CN¹¹⁺ at a bond length of 0.6: a lower bound from the local energy of a Jastrow function, built term by term from a shortlist

Two electrons move around these fixed nuclei, with positions (x, y, z) in bohr:
  1: charge 7 at (0, 0, −0.232)
  2: charge 6 at (0, 0, 0.368)
E is the ground-state energy. In atomic units, without the constant repulsion between the nuclei, H = −∇²/2 + V, where ∇ acts on the coordinates of both electrons, u is the distance between them, and V is 1/u plus the sum over electrons and nuclei of −(charge)/(distance). Write Δ for ∇².
A variational calculation with many Gaussians gives −66.823, a little above E (computed). The task is to prove a lower bound without a basis set.

Terms that are alike share a coefficient, and are written as sums:
  Σ is over all the nuclei
  Σ_A is over nucleus 1
  Σ_B is over nucleus 2
  Σ_K is over the pair (1, 2), 0.60 apart
Inside a sum, a is an electron's distance from the first nucleus and b from the second. So |∇a| = 1 and Δa = 2/a, and c = ∇a·∇b is the cosine of the angle between the directions to the two nuclei. Also r² = x² + y² + z². A term for one electron stands for its sum over both.
Terms for both electrons depend on u and, inside a sum, on the electrons' distances a₁ and a₂ from the nucleus, on Hylleraas's coordinates s = a₁ + a₂ and t = a₁ − a₂, and on the scalar product h of their positions measured from it. In those terms p = a₁a₂, and c is instead h/p, the cosine of the angle between the electrons. Then
  |∇s|² = 2, |∇t|² = 2, |∇u|² = 2, |∇h|² = (s² + t²)/2, ∇s·∇t = 0, ∇s·∇u = s(1 − c)/u, ∇s·∇h = sc, ∇t·∇u = t(1 + c)/u, ∇t·∇h = −tc, ∇u·∇h = −u, Δs = 2s/p, Δt = −2t/p, Δu = 4/u, Δh = 0.

The local energy of φ = exp(−S) is
  W = Hφ/φ = V + ΔS/2 − |∇S|²/2.
For any state ψ, integration by parts gives ⟨ψ|H − W|ψ⟩ = ∫|∇ψ − ψ∇φ/φ|²/2 ≥ 0, so E ≥ inf W (Barta's inequality). Here S must be finite inside the region. It may have cusps, but no kink across a surface, which would add a delta function to W. W is concave in the coefficients of S, so optimizing them is a convex problem with one constraint for each configuration, and only a few constraints are active. Adding a multiple of f to S changes W at the rate Δf/2 − ∇S·∇f. It can raise the best bound by at most its coefficient times the sum of these rates, weighted by the active constraints' Lagrange multipliers. Limits are for ε → 0⁺. Where W diverges, the constraint is that its leading coefficient is not negative, and the rates are those of that coefficient. The rates use the printed coefficients. Multipliers and optimized values are only computed. The multipliers add up to 1, apart from those where W diverges, and negligible ones are left out. “Proved” means that W ≥ the bound was verified for all configurations by interval arithmetic on boxes, with 1/r as a coordinate far away, and with each pole bounded through its coefficient. In six dimensions that is costly, so only the last S is proved. To keep it affordable, the optimization holds the coefficient of each pole at a nucleus above 0.084, and that of 1/u above 0.15. The proved bound is rounded down, and the gaps and the final percentage come from the printed energies.

Start with S = α Σ_A(a) + β Σ_B(a), a product of orbitals on all the nuclei. W's poles at the nuclei must not be negative, so α ≥ 7 and β ≥ 6. But far away all the ∇a are parallel, so |∇S|² tends to at least 338, and the best bound is only −169. S needs each cusp only near its own nucleus.

The first new term comes from a scan of logarithms and reciprocals of sums over the nuclei, with constants sized from the charges and the variational calculation. Every candidate in turn is added, with all the coefficients roughly optimized, and one is picked by how much of the gap to the computed E it closes, with a penalty for its length. The other candidates shown are sampled afterwards, favouring those that gain, but leaving out any that beat it or nearly tie. The numbers shown come from optimizing every table again, more thoroughly, after the whole search.

Round 1. About 60 candidates are tried for a term γf, including these:
  f = 1/Σ(1/(1 + a)), for which, with m for the sum, ∇m = Σ((−1/(1 + a)²)∇a), Δm = Σ(2/(1 + a)³ − 2/(a(1 + a)²)) and Δf = 2|∇m|²/m³ − Δm/m².
  f = ln(Σ(exp(−4a))), for which, with m for the sum, ∇m = Σ((−4 exp(−4a))∇a), Δm = Σ((16 − 8/a) exp(−4a)) and Δf = Δm/m − |∇m|²/m².
  f = ln(Σ(exp(−15a))), for which, with m for the sum, ∇m = Σ((−15 exp(−15a))∇a), Δm = Σ((225 − 30/a) exp(−15a)) and Δf = Δm/m − |∇m|²/m².
  f = ln(2 Σ_A(exp(−4a)) + Σ_B(exp(−4a))).
  f = ln(Σ(exp(−6a))), for which, with m for the sum, ∇m = Σ((−6 exp(−6a))∇a), Δm = Σ((36 − 12/a) exp(−6a)) and Δf = Δm/m − |∇m|²/m².
With all the coefficients optimized again:
  f | best γ | bound
  1/Σ(1/(1 + a)) | 29 | −74.9
  ln(Σ(exp(−4a))) | −1.7 | −71.0
  ln(Σ(exp(−15a))) | −0.28 | −89.7
  ln(2 Σ_A(exp(−4a)) + Σ_B(exp(−4a))) | −1.8 | −69.6
  ln(Σ(exp(−6a))) | −0.96 | −72.1
Keep ln(2 Σ_A(exp(−4a)) + Σ_B(exp(−4a))), so that S = α Σ_A(a) + β Σ_B(a) + γ ln(2 Σ_A(exp(−4a)) + Σ_B(exp(−4a))).
The optimum has γ ≈ −1.77, β ≈ 0.145 and α ≈ 0.311, and before rounding gives inf W ≈ −69.59 (computed), which leaves a gap of 2.8 to the computed E.
At the optimum, the active constraints are:
  (1) electron 1 at (−0.26, 0, −0.13), 0.28 from nucleus 1; electron 2 at (0.26, 0, −0.13), 0.28 from nucleus 1; u ≈ 0.52: multiplier 0.9
  (2) electron 1 at (−0.12, 0, 0.46), 0.15 from nucleus 2; electron 2 at (0.17, 0, −0.18), 0.18 from nucleus 1; u ≈ 0.70: multiplier 0.1
  (3) electron 1 at (ε, 0, −0.232), on nucleus 1; electron 2 at (0.01, 0, 0.74), 0.37 from nucleus 2; u ≈ 0.97: εW → α − 3.83γ − 7 (to three digits), multiplier 5.8

Later terms often gain nothing until others are there, so a larger search, which is not shown, first makes a shortlist. From about 220 simple terms, sized in the same way, it adds many to S, picking each to reduce the mean square of W's shortfall below a goal near the computed E. It then drops the least useful of them until nine are left, and repeats the adding and dropping twice more.
The later rounds go back to the S of round 1, and only decide in what order to add these terms, and when to stop. Each optimizes roughly with every unused one, then fully with the three that look best, and keeps the best of those. Their pairs are tried too, and the best pair is kept instead if it does clearly better and none of the three gains much alone. Only then are the pairs shown, without near-ties. A few other terms are drawn at random for comparison. They are never kept, and are left out if they nearly tie with the best of the three, or beat it.

Round 2. The shortlist has nine candidates for a term δf, and these look best:
  f = Σ_K(b/(0.5 + a)), Δf = Σ_K(2/(b(0.5 + a)) − 2b/(a(0.5 + a)²) − 2c/(0.5 + a)² + 2b/(0.5 + a)³).
  f = u/(0.5 + u), Δf = 4/(u(0.5 + u)) − 8/(0.5 + u)² + 4u/(0.5 + u)³.
  f = Σ(1/((0.2 + a₁²)(0.2 + a₂²))).
Others, for comparison:
  f = Σ(u²/(0.2 + s)), Δf = Σ(12/(0.2 + s) − 4s(1 − c)/(0.2 + s)² − 2su²/(p(0.2 + s)²) + 4u²/(0.2 + s)³).
  f = Σ(u/(0.3 + s)²), Δf = Σ(4/(u(0.3 + s)²) − 4s(1 − c)/(u(0.3 + s)³) − 4su/(p(0.3 + s)³) + 12u/(0.3 + s)⁴).
With all the coefficients optimized again:
  f | rates at (1), (2), (3) | weighted sum | best δ | bound
  Σ_K(b/(0.5 + a)) | 7.4, 4.2, −2.4 | −6.8 | −0.072 | −69.27
  u/(0.5 + u) | −5.3, −2.5, 0 | −5.0 | −0.10 | −69.20
  Σ(1/((0.2 + a₁²)(0.2 + a₂²))) | 190, 63, 0 | 180 | 0.0076 | −69.14
  Σ(u²/(0.2 + s)) | −15, −12, −0.69 | −19 | −0.018 | −69.37
  Σ(u/(0.3 + s)²) | −7.2, −3.9, −0.94 | −12 | −0.028 | −69.43
Keep Σ(1/((0.2 + a₁²)(0.2 + a₂²))), so that S = α Σ_A(a) + β Σ_B(a) + γ ln(2 Σ_A(exp(−4a)) + Σ_B(exp(−4a))) + δ Σ(1/((0.2 + a₁²)(0.2 + a₂²))).
The optimum has δ ≈ 0.0076, γ ≈ −1.81, β ≈ 0.254 and α ≈ 0.172, and before rounding gives inf W ≈ −69.14 (computed), which leaves a gap of 2.3.
At the optimum, the active constraints are:
  (1) electron 1 at (0.118, 0, −0.203), 0.12 from nucleus 1; electron 2 at (−0.187, 0, 0.369), 0.19 from nucleus 2; u ≈ 0.65: multiplier 0.83
  (2) electron 1 at (−0.09, 0, −0.28), 0.10 from nucleus 1; electron 2 at (0.16, 0, −0.16), 0.18 from nucleus 1; u ≈ 0.28: multiplier 0.1
  (3) electron 1 at (−0.04, 0, −0.31), 0.088 from nucleus 1; electron 2 at (0.2, 0, 0.36), 0.20 from nucleus 2; u ≈ 0.71: multiplier 0.07

Round 3. The shortlist has eight candidates for a term ηf, and these look best:
  f = u/(0.5 + u).
  f = Σ_B(a²/(0.5 + a)), Δf = Σ_B(6/(0.5 + a) − 6a/(0.5 + a)² + 2a²/(0.5 + a)³).
  f = Σ_B(t²/(0.3 + u)), Δf = Σ_B(4/(0.3 + u) − 4t²/(p(0.3 + u)) − 4t²(2 + c)/(u(0.3 + u)²) + 4t²/(0.3 + u)³).
Others, for comparison:
  f = Σ_A(h²/(0.2 + s)⁴), Δf = Σ_A((s² + t²)/(0.2 + s)⁴ − 8h²s/(p(0.2 + s)⁵) − 16hsc/(0.2 + s)⁵ + 40h²/(0.2 + s)⁶).
  f = Σ(u²/(0.2 + s)²), Δf = Σ(12/(0.2 + s)² − 8s(1 − c)/(0.2 + s)³ − 4su²/(p(0.2 + s)³) + 12u²/(0.2 + s)⁴).
With all the coefficients optimized again:
  f | rates at (1), (2), (3) | weighted sum | best η | bound
  u/(0.5 + u) | −2.1, −7.3, −3.4 | −2.7 | −0.079 | −68.98
  Σ_B(a²/(0.5 + a)) | 1.6, −0.81, −4.1 | 0.96 | 0.31 | −68.83
  Σ_B(t²/(0.3 + u)) | 4.4, 1.6, −0.52 | 3.8 | 0.079 | −68.94
  Σ_A(h²/(0.2 + s)⁴) | 0.49, −1.7, −0.63 | 0.19 | no gain (meaning under about 1% of what is left to gain)
  Σ(u²/(0.2 + s)²) | −7.9, −21, −21 | −10 | −0.010 | −69.05
Keep Σ_B(a²/(0.5 + a)), so that S = α Σ_A(a) + β Σ_B(a) + γ ln(2 Σ_A(exp(−4a)) + Σ_B(exp(−4a))) + δ Σ(1/((0.2 + a₁²)(0.2 + a₂²))) + η Σ_B(a²/(0.5 + a)).
The optimum has η ≈ 0.312, δ ≈ 0.00493, γ ≈ −1.81, β ≈ −0.0336 and α ≈ 0.17, and before rounding gives inf W ≈ −68.83 (computed), which leaves a gap of 2.0.
At the optimum, the active constraints are:
  (1) electron 1 at (−0.127, 0, −0.256), 0.13 from nucleus 1; electron 2 at (0.205, 0, −0.134), 0.23 from nucleus 1; u ≈ 0.35: multiplier 0.96
  (2) electron 1 at (0.12, 0, −0.19), 0.13 from nucleus 1; electron 2 at (−0.16, 0, 0.36), 0.16 from nucleus 2; u ≈ 0.62: multiplier 0.04
  (3) electron 1 at (ε, 0, −0.232), on nucleus 1; electron 2 at (0.4, 0, 0.08), 0.49 from nucleus 2; u ≈ 0.51: εW → α − 3.83γ − 7 (to three digits), multiplier 1.2
  (4) electron 1 at (ε, 0, 0.368), on nucleus 2; electron 2 at (0.1, 0, −0.39), 0.19 from nucleus 1; u ≈ 0.76: εW → β − 3.39γ − 6 (to three digits), multiplier 0.46

Round 4. The shortlist has seven candidates for a term ζf, and these look best:
  f = Σ(t²/(0.3 + u)²), Δf = Σ(4/(0.3 + u)² − 4t²/(p(0.3 + u)²) − 8t²(2 + c)/(u(0.3 + u)³) + 12t²/(0.3 + u)⁴).
  f = u/(0.5 + u).
  f = Σ_A(ln(0.1 + a²)), Δf = Σ_A(6/(0.1 + a²) − 4a²/(0.1 + a²)²).
Others, for comparison:
  f = z²/(0.1 + r²), Δf = 2/(0.1 + r²) − 14z²/(0.1 + r²)² + 8r²z²/(0.1 + r²)³.
  f = ln(0.2 Σ_A(exp(−15a)) + Σ_B(exp(−15a))).
With all the coefficients optimized again:
  f | rates at (1), (2), (3), (4) | weighted sum | best ζ | bound
  Σ(t²/(0.3 + u)²) | 7.9, 6.0, −1.6, −1.3 | 5.3 | 0.029 | −68.73
  u/(0.5 + u) | −7.0, −1.7, 0, 0 | −6.8 | −0.095 | −68.50
  Σ_A(ln(0.1 + a²)) | 4.0, 3.9, 0, 0 | 4.0 | 0.036 | −68.72
  z²/(0.1 + r²) | 2.0, −0.33, 0, 0 | 1.9 | no gain
  ln(0.2 Σ_A(exp(−15a)) + Σ_B(exp(−15a))) | 26.8, −20.9, −15.0, −15.0 | −0.008 | no gain
Keep u/(0.5 + u), so that S = α Σ_A(a) + β Σ_B(a) + γ ln(2 Σ_A(exp(−4a)) + Σ_B(exp(−4a))) + δ Σ(1/((0.2 + a₁²)(0.2 + a₂²))) + η Σ_B(a²/(0.5 + a)) + ζu/(0.5 + u).
The optimum has ζ ≈ −0.0953, η ≈ 0.544, δ ≈ 0.00386, γ ≈ −1.86, β ≈ −0.213 and α ≈ 0.00104, and before rounding gives inf W ≈ −68.5 (computed), which leaves a gap of 1.7.
At the optimum, the active constraints are:
  (1) electron 1 at (0.12, 0, −0.18), 0.13 from nucleus 1; electron 2 at (0.13, 0, 0.31), 0.14 from nucleus 2; u ≈ 0.49: multiplier 0.6
  (2) electron 1 at (−0.01, 0, −0.34), 0.11 from nucleus 1; electron 2 at (0.33, 0, 0.35), 0.33 from nucleus 2; u ≈ 0.77: multiplier 0.33
  (3) electron 1 at (−0.23, 0, −0.18), 0.24 from nucleus 1; electron 2 at (0.38, 0, −0.12), 0.40 from nucleus 1; u ≈ 0.61: multiplier 0.05
  (4) electron 1 at (−0.28, 0, −0.16), 0.29 from nucleus 1; electron 2 at (0.28, 0, −0.16), 0.29 from nucleus 1; u ≈ 0.56: multiplier 0.02
  (5) electron 1 at (ε, 0, 0.368), on nucleus 2; electron 2 at (0.01, 0, −0.1), 0.13 from nucleus 1; u ≈ 0.47: εW → β − 3.39γ − 6 (to three digits), multiplier 0.61

Round 5. The shortlist has six candidates for a term κf, and these look best:
  f = Σ_A(ln(0.1 + a²)).
  f = Σ_K(1/(0.01 + ab)), Δf = Σ_K(−2a/(b(0.01 + ab)²) − 2b/(a(0.01 + ab)²) − 2c/(0.01 + ab)² + 2a²/(0.01 + ab)³ + 2b²/(0.01 + ab)³ + 4abc/(0.01 + ab)³).
  f = ln(30 Σ_A(exp(−8a)) + Σ_B(exp(−8a))).
Another, for comparison:
  f = Σ(1/(1 + s)), Δf = Σ(4/(1 + s)³ − 2s/(p(1 + s)²)).
One term drawn for comparison is left out, because its weighted sum of rates is unreliable.
With all the coefficients optimized again:
  f | rates at (1), (2), (3), (4), (5) | weighted sum | best κ | bound
  Σ_A(ln(0.1 + a²)) | 9.3, 1.3, −19, −19, 0 | 4.7 | 0.016 | −68.44
  Σ_K(1/(0.01 + ab)) | 720, 930, 290, 290, −6000 | −2900 | −0.000011 | −68.48
  ln(30 Σ_A(exp(−8a)) + Σ_B(exp(−8a))) | −0.16, 20, 52, 51, −6.4 | 6.2 | 0.077 | −68.22
  Σ(1/(1 + s)) | −1.34, 3.30, 3.60, 3.63, −0.464 | 0.25 | no gain
Keep ln(30 Σ_A(exp(−8a)) + Σ_B(exp(−8a))), so that S = α Σ_A(a) + β Σ_B(a) + γ ln(2 Σ_A(exp(−4a)) + Σ_B(exp(−4a))) + δ Σ(1/((0.2 + a₁²)(0.2 + a₂²))) + η Σ_B(a²/(0.5 + a)) + ζu/(0.5 + u) + κ ln(30 Σ_A(exp(−8a)) + Σ_B(exp(−8a))).
The optimum has κ ≈ 0.0766, ζ ≈ −0.131, η ≈ 0.402, δ ≈ 0.00537, γ ≈ −1.98, β ≈ −0.115 and α ≈ 0.142, and before rounding gives inf W ≈ −68.22 (computed), which leaves a gap of 1.4.
At the optimum, the active constraints are:
  (1) electron 1 at (0.075, 0, −0.278), 0.088 from nucleus 1; electron 2 at (0.614, 0, −0.002), 0.66 from nucleus 1; u ≈ 0.61: multiplier 0.39
  (2) electron 1 at (0.08, 0, −0.16), 0.11 from nucleus 1; electron 2 at (0.24, 0, 0.26), 0.26 from nucleus 2; u ≈ 0.45: multiplier 0.29
  (3) electron 1 at (0.06, 0, −0.13), 0.12 from nucleus 1; electron 2 at (0.17, 0, 0.37), 0.17 from nucleus 2; u ≈ 0.51: multiplier 0.17
  (4) electron 1 at (−0.18, 0, −0.17), 0.19 from nucleus 1; electron 2 at (0.18, 0, −0.17), 0.19 from nucleus 1; u ≈ 0.36: multiplier 0.15
  (5) electron 1 at (ε, 0, 0.368), on nucleus 2; electron 2 at (0.01, 0, −0.1), 0.13 from nucleus 1; u ≈ 0.47: εW → β − 3.39γ − 6.42κ − 6 (to three digits), multiplier 0.63

Round 6. The shortlist has five candidates for a term νf, and these look best:
  f = Σ(t²/(0.3 + u)²).
  f = Σ_B(t²/(0.3 + u)).
  f = Σ_A(ln(0.1 + a²)).
Others, for comparison:
  f = ln(Σ(1/(0.3 + a))), for which, with m for the sum, ∇m = Σ((−1/(0.3 + a)²)∇a), Δm = Σ(2/(0.3 + a)³ − 2/(a(0.3 + a)²)) and Δf = Δm/m − |∇m|²/m².
  f = ln(Σ(1/(1 + a))), for which, with m for the sum, ∇m = Σ((−1/(1 + a)²)∇a), Δm = Σ(2/(1 + a)³ − 2/(a(1 + a)²)) and Δf = Δm/m − |∇m|²/m².
With all the coefficients optimized again:
  f | rates at (1), (2), (3), (4), (5) | weighted sum | best ν | bound
  Σ(t²/(0.3 + u)²) | −9.9, −8.0, −6.6, 9.2, −1.6 | −6.9 | −0.033 | −68.12
  Σ_B(t²/(0.3 + u)) | 2.1, 5.4, 6.5, 3.0, −1.2 | 3.2 | 0.037 | −68.16
  Σ_A(ln(0.1 + a²)) | 0.70, 9.0, 6.3, 0.38, 0 | 4.0 | 0.014 | −68.18
  ln(Σ(1/(0.3 + a))) | 2.1, −0.029, 0.0052, 6.7, −2.5 | 0.24 | no gain
  ln(Σ(1/(1 + a))) | 1.97, −1.21, −1.57, 1.46, −0.615 | −0.018 | no gain
Some pairs, as νf + τg:
  f | g | best ν, τ | bound
  Σ_B(t²/(0.3 + u)) | Σ_A(ln(0.1 + a²)) | 0.031, 0.0082 | −68.13
  Σ(t²/(0.3 + u)²) | Σ_B(t²/(0.3 + u)) | −0.041, 0.068 | −68.01
  Σ(t²/(0.3 + u)²) | Σ_A(ln(0.1 + a²)) | −0.034, 0.0063 | −68.10
Keep Σ(t²/(0.3 + u)²) and Σ_B(t²/(0.3 + u)), so that S = α Σ_A(a) + β Σ_B(a) + γ ln(2 Σ_A(exp(−4a)) + Σ_B(exp(−4a))) + δ Σ(1/((0.2 + a₁²)(0.2 + a₂²))) + η Σ_B(a²/(0.5 + a)) + ζu/(0.5 + u) + κ ln(30 Σ_A(exp(−8a)) + Σ_B(exp(−8a))) + ν Σ(t²/(0.3 + u)²) + τ Σ_B(t²/(0.3 + u)).
The optimum has τ ≈ 0.0685, ν ≈ −0.041, κ ≈ 0.0869, ζ ≈ −0.213, η ≈ 0.187, δ ≈ 0.0069, γ ≈ −1.98, β ≈ 0.0795 and α ≈ 0.215, and before rounding gives inf W ≈ −68.01 (computed), which leaves a gap of 1.2.
At the optimum, the active constraints with the largest multipliers, apart from those where W diverges, are:
  (1) electron 1 at (0.119, 0, −0.214), 0.12 from nucleus 1; electron 2 at (0.219, 0, 0.227), 0.26 from nucleus 2; u ≈ 0.45: multiplier 0.49
  (2) electron 1 at (0.13, 0, −0.18), 0.14 from nucleus 1; electron 2 at (0.16, 0, 0.42), 0.17 from nucleus 2; u ≈ 0.60: multiplier 0.15
  (3) electron 1 at (−0.14, 0, −0.19), 0.15 from nucleus 1; electron 2 at (0.14, 0, −0.19), 0.15 from nucleus 1; u ≈ 0.28: multiplier 0.14
  (4) electron 1 at (0.04, 0, −0.33), 0.11 from nucleus 1; electron 2 at (0.31, 0, 0.23), 0.34 from nucleus 2; u ≈ 0.62: multiplier 0.14

Round 7. The shortlist has three candidates for a term ξf:
  f = Σ_A(ln(0.1 + a²)).
  f = Σ_K(b/(0.5 + a)).
  f = Σ_K(1/(0.01 + ab)).
Others, for comparison:
  f = Σ_A(ln(0.2 + s)), Δf = Σ_A(2s/(p(0.2 + s)) − 2/(0.2 + s)²).
  f = Σ(t²/(0.3 + s + u)), Δf = Σ(4/(0.3 + s + u) − 4t²/(p(0.3 + s + u)) − 4t²(2 + c)/(u(0.3 + s + u)²) − 2st²/(p(0.3 + s + u)²) + 4st²(1 − c)/(u(0.3 + s + u)³) + 8t²/(0.3 + s + u)³).
  f = ln(1.5 Σ_A(exp(−8a)) + Σ_B(exp(−8a))).
With all the coefficients optimized again:
  f | best ξ | bound
  Σ_A(ln(0.1 + a²)) | 0.0075 | −67.98
  Σ_K(b/(0.5 + a)) | no gain
  Σ_K(1/(0.01 + ab)) | −0.000036 | −67.89
  Σ_A(ln(0.2 + s)) | no gain
  Σ(t²/(0.3 + s + u)) | no gain
  ln(1.5 Σ_A(exp(−8a)) + Σ_B(exp(−8a))) | −0.022 | −67.98
Some pairs, as ξf + θg:
  f | g | best ξ, θ | bound
  Σ_K(1/(0.01 + ab)) | Σ_A(ln(0.1 + a²)) | −0.000027, 0.048 | −67.72
  Σ_K(1/(0.01 + ab)) | Σ_K(b/(0.5 + a)) | −0.000031, 0.030 | −67.89
  Σ_A(ln(0.1 + a²)) | Σ_K(b/(0.5 + a)) | 0.061, −0.15 | −67.84
Keep Σ_K(1/(0.01 + ab)) and Σ_A(ln(0.1 + a²)), so that S = α Σ_A(a) + β Σ_B(a) + γ ln(2 Σ_A(exp(−4a)) + Σ_B(exp(−4a))) + δ Σ(1/((0.2 + a₁²)(0.2 + a₂²))) + η Σ_B(a²/(0.5 + a)) + ζu/(0.5 + u) + κ ln(30 Σ_A(exp(−8a)) + Σ_B(exp(−8a))) + ν Σ(t²/(0.3 + u)²) + τ Σ_B(t²/(0.3 + u)) + ξ Σ_K(1/(0.01 + ab)) + θ Σ_A(ln(0.1 + a²)).
The optimum has θ ≈ 0.0479, ξ ≈ −0.0000271, τ ≈ 0.0805, ν ≈ −0.0464, κ ≈ 0.0875, ζ ≈ −0.204, η ≈ 0.333, δ ≈ 0.00635, γ ≈ −1.98, β ≈ −0.069 and α ≈ 0.0757, and before rounding gives inf W ≈ −67.72 (computed), which leaves a gap of 0.90.

Round 8. The shortlist has one candidate for a term ωf:
  f = Σ_K(b/(0.5 + a)).
Others, for comparison:
  f = Σ(t²u/(0.3 + s)²), Δf = Σ(4t²(2 + c)/(u(0.3 + s)²) + 4u/(0.3 + s)² − 4t²u/(p(0.3 + s)²) + 4st²(c − 1)/(u(0.3 + s)³) − 4st²u/(p(0.3 + s)³) + 12t²u/(0.3 + s)⁴).
  f = Σ_B(u²/(0.3 + s)³), Δf = Σ_B(12/(0.3 + s)³ − 12s(1 − c)/(0.3 + s)⁴ − 6su²/(p(0.3 + s)⁴) + 24u²/(0.3 + s)⁵).
  f = ln(Σ(1/(0.02 + a²))), for which, with m for the sum, ∇m = Σ((−2a/(0.02 + a²)²)∇a), Δm = Σ(8a²/(0.02 + a²)³ − 6/(0.02 + a²)²) and Δf = Δm/m − |∇m|²/m².
  f = Σ_K(b/(0.2 + a)), Δf = Σ_K(2/(b(0.2 + a)) − 2b/(a(0.2 + a)²) − 2c/(0.2 + a)² + 2b/(0.2 + a)³).
With all the coefficients optimized again:
  f | best ω | bound
  Σ_K(b/(0.5 + a)) | −0.098 | −67.63
  Σ(t²u/(0.3 + s)²) | no gain
  Σ_B(u²/(0.3 + s)³) | no gain
  ln(Σ(1/(0.02 + a²))) | −0.0047 | −67.71
  Σ_K(b/(0.2 + a)) | −0.016 | −67.67
Keep Σ_K(b/(0.5 + a)), so that S = α Σ_A(a) + β Σ_B(a) + γ ln(2 Σ_A(exp(−4a)) + Σ_B(exp(−4a))) + δ Σ(1/((0.2 + a₁²)(0.2 + a₂²))) + η Σ_B(a²/(0.5 + a)) + ζu/(0.5 + u) + κ ln(30 Σ_A(exp(−8a)) + Σ_B(exp(−8a))) + ν Σ(t²/(0.3 + u)²) + τ Σ_B(t²/(0.3 + u)) + ξ Σ_K(1/(0.01 + ab)) + θ Σ_A(ln(0.1 + a²)) + ω Σ_K(b/(0.5 + a)).
The optimum has ω ≈ −0.098, θ ≈ 0.0764, ξ ≈ −0.0000268, τ ≈ 0.0963, ν ≈ −0.0515, κ ≈ 0.0864, ζ ≈ −0.203, η ≈ 0.237, δ ≈ 0.00618, γ ≈ −1.93, β ≈ 0.211 and α ≈ 0.0139, and before rounding gives inf W ≈ −67.63 (computed), which leaves a gap of 0.81.

With the coefficients rounded one at a time, optimizing the rest again, and with room left for the interval arithmetic,
  S = 0.02 Σ_A(a) + 0.24 Σ_B(a) − 1.94 ln(2 Σ_A(exp(−4a)) + Σ_B(exp(−4a))) + 0.0065 Σ(1/((0.2 + a₁²)(0.2 + a₂²))) + 0.2 Σ_B(a²/(0.5 + a)) − 0.2u/(0.5 + u) + 0.09 ln(30 Σ_A(exp(−8a)) + Σ_B(exp(−8a))) − 0.05 Σ(t²/(0.3 + u)²) + 0.1 Σ_B(t²/(0.3 + u)) − 0.00003 Σ_K(1/(0.01 + ab)) + 0.08 Σ_A(ln(0.1 + a²)) − 0.1 Σ_K(b/(0.5 + a))
is proved to give E ≥ −67.71. Without the electrons' repulsion the energy would be −70.39 (computed), so the bound recovers about 75% of what the repulsion adds.